The monomer–dimer gas on a three-dimensional net with coordination 2 and 4

The infinite net has sites A, B, C and D in each cell (r₁,r₂,r₃). The bonds are A–B, A–C(0,−1,0), A–D, A–D(0,0,−1), B–C, B–D(1,0,0), B–D(1,0,−1) and their translates, where a bare letter means cell 0. Dimers cover bonds, no two sharing a site, with activity z = 2. Bound the pressure p = lim (ln Z)/N per site.

Bounds are rounded outwards (lower ones down, upper ones up). Gaps and percentages come from the printed numbers.

By Heilmann–Lieb the matching polynomial's roots are real, with squares x ≤ 4(4 − 1) = 12. So p is the mean of g(x) = ½ ln(1 + 2x), whose derivatives alternate in sign. By Godsil, ⟨xᵏ⟩ counts closed walks of length 2k on the tree of self-avoiding paths.

From A or B, the paths of 1, 2, … steps number 4, 10, 28, 70, 178, and the closed walks of 2, 4, … steps 4, 4² + 3×3 + 1 = 26, 4³ + 2×4×10 + 3×3² + 1² + 28 = 200, then 1674 and 14724.
From C, the paths of 1, 2, … steps number 2, 6, 18, 50, 122, and the closed walks of 2, 4, … steps 2, 2² + 2×3 = 10, 2³ + 2×2×6 + 2×3² + 18 = 68, then 534 and 4532.
From D, the paths of 1, 2, … steps number 4, 12, 28, 72, 192, and the closed walks of 2, 4, … steps 4, 4² + 4×3 = 28, 4³ + 2×4×12 + 4×3² + 28 = 224, then 1912 and 16984.
With one ring of 4 bonds per cell, the mean first departs from that on the tree of all non-reversing paths at k = 4: 2901/2 − 8×1/4 = 2897/2.

For k = 0, 1, …, the moments mₖ = ⟨xᵏ⟩ begin 1, 7/2, 45/2, 173, 2897/2, 12741, 115722, 1075060. The means of (12 − x)xᵏ begin 17/2, 39/2, 97, 1255/2, 4641, 37170.

A Gauss, Radau or Lobatto rule replaces the spectrum by a few weighted nodes with the same moments up to order K, fixing none, one or both ends of x's range as nodes. The others are the roots of a polynomial that is orthogonal under the weight which vanishes at those ends. The rule integrates a Hermite interpolant of g, whose remainder has one sign, so rules with a node at 0 give lower bounds and the others upper bounds.
K = 1: Lobatto gives (17/24) g(0) + (7/24) g(12), so p ≥ 0.469.
   Gauss gives g(7/2), so p ≤ 1.040.
K = 2: Radau gives (41/90) g(0) + (49/90) g(45/7), so p ≥ 0.715.
   Radau gives (289/330) g(39/17) + (41/330) g(12) ≈ 0.7534 + 0.2000, so p ≤ 0.954.
K = 3: Lobatto gives 0.38166 g(0) + 0.55797 g(194/39) + (397/6576) g(12) ≈ 0 + 0.6677 + 0.0972, so p ≥ 0.764.
   Gauss, from the roots of 41x² − 377x + 397, gives 0.6621 g(1.213) + 0.3379 g(7.982) ≈ 0.408 + 0.478, so p ≤ 0.886.
K = 4: Radau, from the roots of 397x² − 4709x + 10649, gives 0.2911 g(0) + 0.4763 g(3.041) + 0.2326 g(8.820) ≈ 0 + 0.466 + 0.340, so p ≥ 0.806.
   Radau, from the roots of 1777x² − 13769x + 11309, gives 0.5904 g(0.9339) + 0.3792 g(6.815) + 0.03040 g(12) ≈ 0.311 + 0.509 + 0.049, so p ≤ 0.869.
K = 5: Lobatto, from the roots of 11309x² − 118528x + 225683, gives 0.2599 g(0) + 0.45030 g(2.501) + 0.27442 g(7.980) + 0.015335 g(12) ≈ 0 + 0.403 + 0.388 + 0.025, so p ≥ 0.816.
   Gauss, from the roots of 1240x³ − 17991x² + 63447x − 31787, gives 0.4776 g(0.5983) + 0.35038 g(4.603) + 0.17206 g(9.307) ≈ 0.188 + 0.407 + 0.256, so p ≤ 0.851.
K = 6: Radau, from the roots of 158935x³ − 2738683x² + 13264856x − 15681271, gives 0.2155 g(0) + 0.38773 g(1.7506) + 0.2647 g(5.855) + 0.13206 g(9.6257) ≈ 0 + 0.2916 + 0.3365 + 0.1986, so p ≥ 0.826.
   Radau, from the roots of 1407965x³ − 18491117x² + 57033544x − 23766329, gives 0.4357 g(0.4924) + 0.34659 g(3.941) + 0.20983 g(8.700) + 0.0078419 g(12) ≈ 0.149 + 0.378 + 0.306 + 0.013, so p ≤ 0.846.

Gaps are relative to the last row's midpoint, p ≈ 0.836, and some odd K are skipped.
K | p ≥ | p ≤ | gap/p
6 | 0.826 | 0.846 | 2.4%
7 | 0.829 | 0.841 | 1.4%
8 | 0.8327 | 0.8392 | 0.78%
10 | 0.8345 | 0.8369 | 0.29%
12 | 0.83523 | 0.83604 | 0.097%
14 | 0.83546 | 0.83576 | 0.036%
16 | 0.83554 | 0.83566 | 0.014%
These rules and 16 exact moments took 1 s. The Mayer series begins 7/2 − 45/2 + 692/3 − 2897 ≈ −2685, with growing terms. Over a range of z, K = 8 gives:
z | p ≥ | p ≤
1/2 | 0.41955 | 0.41971
1 | 0.6088 | 0.6102
2 | 0.8327 | 0.8392
4 | 1.082 | 1.103
8 | 1.348 | 1.396
20 | 1.714 | 1.814

The covered share of the sites is ρ = ⟨zx/(1 + zx)⟩. Its derivatives in x alternate too, and the rules without the top node are Padé approximants. These are the first few.
ρ ≤ 7z/(2 + 7z) = 0.8750
ρ ≥ 49z/(14 + 90z) ≥ 0.5051
ρ ≤ (287z + 794z²)/(82 + 754z + 794z²) ≤ 0.7869
ρ ≥ (2779z + 15098z²)/(794 + 9418z + 21298z²) ≥ 0.6291
ρ ≤ (8680z + 70137z² + 63574z³)/(2480 + 35982z + 126894z² + 63574z³) ≤ 0.7395
K = 16 gives 0.69865 ≤ ρ ≤ 0.69947. The Bethe approximation, which ignores rings, gives p ≈ 0.83507, and that lies 0.056% of p below the lower bound.